Eleven electrons in a two-dimensional parabolic dot

N = 11 electrons have H = Σ½(pᵢ² + rᵢ²) + ΣV(rᵢⱼ) on ℝ², in oscillator units, with V = 4/r for each of 55 pair distances r. The ratio of the oscillator length to the effective Bohr radius is thus 4. E is the ground-state energy.

Bounds are rounded outwards (lower ones down, upper ones up). Gaps come from the printed numbers.

Filling shells gives 2 × 1 + 4 × 2 + 5 × 3 = 25 for V = 0, of which 24 is internal. Keeping fractions x of the internal kinetic energy and y of the trap leaves 24√(xy).

Tangent: convexity in r² gives 1/r ≥ 3/(2 × 3.7) − r²/(2 × 3.7³). Over 55 pairs that uses 11 × 4/3.7³ = 0.86866 of the trap, so E ≥ 1 + 24√0.13134 + 330/3.7, at least 98.88.

Pairs: give them 0.9 of the kinetic energy and 0.99 of the trap, as 1.8p²/11 + 0.99r²/22 + 4/r each. Its levels are certified to be at least 1.8417 if even and 1.8552 if odd, and the Young diagram [2⁵,1] allows the most even pairs, (55 − 20)/2 = 17.5. So E ≥ 1 + 24√(0.1 × 0.01) + 17.5 × 1.8417 + 37.5 × 1.8552 ≥ 103.55. Giving them everything, as Hall and Post do, yields 103.65, which is better.

Onsager: centre a countercharge 11 on the centre of mass, ρ = 0, with surface density ∝ √(4.9² − ρ²). In the plane its potential is at least 8.25π(1 − ρ²/48.02)/4.9, and its self-energy is 36.3π/4.9. Spreading each electron on a sphere of radius 4.9/√33 costs at most √33/4.9. As field energy is positive, ΣV + 0.88120 × ½Σρᵢ² ≥ 4 × (34.910 − 12.896) up to rounding, so E ≥ 1 + 24√0.11880 + 88.056, at least 97.32.

From above, average the C(6, 5) determinants of least quanta at internal frequency Ω. By relative quanta q, with 1/r in units of √(πΩ/2):
q | pairs | ⟨1/r⟩ | product
0 | 19/2 | 1 | 9.5000
1 | 27 | 1/2 | 13.5000
2 | 27/4 | 1/2 | 3.3750
3 | 21/2 | 3/8 | 3.9375
4 | 5/4 | 3/8 | 0.4688
The sum is 30.7813, so the energy is 1 + 12(Ω + 1/Ω) + 154.3146√Ω, and Ω = 0.27 gives E ≤ 128.87.

Relative to the shift 128.87 − 25, the gaps are 29% for the tangent, 24% for pairs and 30% for Onsager, so 103.65 ≤ E ≤ 128.87.

For other N:
N | free | tangent point | tangent bound | radius | Onsager | Ω | upper
5 | 8 | 2.9 | 24.65 | 3.95 | 20.57 | 0.33 | 31.85
10 | 22 | 3.6 | 83.93 | 4.8 | 81.23 | 0.28 | 109.24
12 | 28 | 3.8 | 114.76 | 5.05 | 114.64 | 0.27 | 149.77
22 | 70 | 4.6 | 323.67 | 6.1 | 352.77 | 0.24 | 427.12